Ground state of 22 particles with the Riesz repulsion 1/r² in a 2D harmonic trap

22 identical classical particles move in 2 dimensions, each with the energy U = ρ²/2 at distance ρ from the centre. Each of the 231 pairs adds v = 1/r², with r the straight-line distance. Enclose the lowest energy E₀ over all configurations.

Bounds are rounded outwards (lower ones down, upper ones up). Gaps come from the printed bounds, and shares of the gap are rounded so that they add up.

The tangent in r² at r = 2.58 gives v ≥ 0.30046 − 0.02257r² (rounded outwards). As Σ_pairs r² ≤ 22 Σρ², each particle is left with U − 0.49654ρ² ≥ 0, and E₀ ≥ 69.4. A regular 22-gon at ρ = 2.52 has the distances 0.717, 1.42, 2.094, 2.725, 3.3, 3.809, 4.24, 4.585, 4.836, 4.989, 5.04. Unrounded, they give v = 1.944, 0.4960, 0.2281, 0.1347, 0.09180, 0.06893, 0.05563, 0.04758, 0.04276, 0.04018, 0.03937, with U = 3.1752, so E₀ ≤ 139.6.

The best of 600 numerical descents (2 mirror lines), with its particles grouped by ρ, and with distances and energies from the unrounded positions:
particles | ρ | azimuths φ (°) | nearest r | ΣU | Σv within
2 | 0.514 | 76 256 | 1.029 | 0.265 | 0.945
2 | 1.232 | 166 346 | 1.121 | 1.517 | 0.165
6 | 1.54 to 1.65 | 31 76 120 211 256 300 | 1.12 to 1.14 | 7.498 | 4.362
12 | 2.52 to 2.75 | 0 29 59 92 122 151 180 209 239 272 302 331 | 1.21 to 1.26 | 42.362 | 10.167
Pairs between rows add 2.245 (1 with 2), 5.681 (1 with 3), 3.523 (1 with 4), 4.735 (2 with 3), 4.659 (2 with 4), 15.162 (3 with 4). The total, verified and rounded up, gives E₀ ≤ 103.29.

Let K(x, x′) = Σ_m K_m(ρ, ρ′) cos m(φ − φ′). If each K_m is a positive semidefinite form in a few functions of ρ, then Σ_ij K, with i = j included, is a sum of squares. Subtracting it and sharing the one-body terms among the pairs gives E₀ ≥ 231 min [v − 2K(x, x′) + W(x) + W(x′)] with W = [U − K(x, x)]/21. With functions adapted to the trial configuration above, a semidefinite program picks K at sampled positions, and the minimum is then bounded rigorously on small cells, and far out by the growth of U. Its dual, the relaxed optimum, is a pair distribution that no configuration need have. The table gives its (uncertified) particle count and mean ρ in zones cut midway between the rows above. Gaps are relative to 22a|v′(a)| = 30.1, with a = 1.21 the median nearest distance.
functions for m = 0, 1, … | relaxed optimum | lower bound | gap | seconds
3 2 1 1 1 | 0.45 at 0.66, 6.98 at 1.3, 9.25 at 1.71, 5.32 at 2.73 | 86.3 | 56% | 7.4
4 3 2 2 2 1 1 | 2.35 at 0.74, 3.95 at 1.03, 0.8 at 1.72, 14.9 at 2.37 | 96.72 | 22% | 7.0
6 4 4 3 3 2 2 2 1 1 1 | 1.78 at 0.44, 4.46 at 1.28, 3.64 at 1.66, 12.12 at 2.6 | 101.88 | 4.7% | 9.4
8 6 6 5 5 4 4 3 3 3 2 2 1 1 1 1 | 2.92 at 0.66, 0.41 at 1.26, 7.02 at 1.6, 11.65 at 2.67 | 103.03 | 0.86% | 13
10 9 8 7 7 7 6 6 5 5 4 4 4 3 3 2 2 2 1 1 1 1 | 2.28 at 0.57, 1.6 at 1.23, 6.26 at 1.6, 11.86 at 2.66 | 103.13 | 0.53% | 32

A harmonic costs nothing on a thin ring where its own sum vanishes. On the trial's largest row, the unrounded angles give Σ_ij cos m(φ − φ′) = 0, 0.15, 0, 0.07, 0, 0.05, 0, 0.35, 0, 3.17, 0, 131.99, 0, 8.42 for m = 1 to 14. Of the best kernel's gap of 0.16 (with shares from unrounded values), 15% is the trial's Σ_ij K, led by m = 4 (4%). Passing from sampled positions to whole cells loses 55%, and the rest is pairs above the minimum.

The number n of particles with ρ < 0.875 is 2 in the trial and 2.28 in the best kernel's relaxed optimum. Once n is fixed, pairs with two, one or no particles there can have separate minima. For n = 2 a new kernel gives 1 × 0.4441374 + 40 × 0.446201 + 190 × 0.4467254 ≥ 103.17. One more kernel is made for n = 0 to 1 together and one for n = 3 to 22 together (151 s in all), and each n takes the best bound from any kernel, the earlier ones included:
n | E, at least
0 | 103.35
1 | 103.21
2 | 103.17
3 | 103.18
4 | 103.25
5 to 22 | 103.34
Bounds above 103.29 rule out all but n = 1 to 4 for a ground state. In all, 103.17 ≤ E₀ ≤ 103.29, a gap of 0.40% against the tangent's 113%.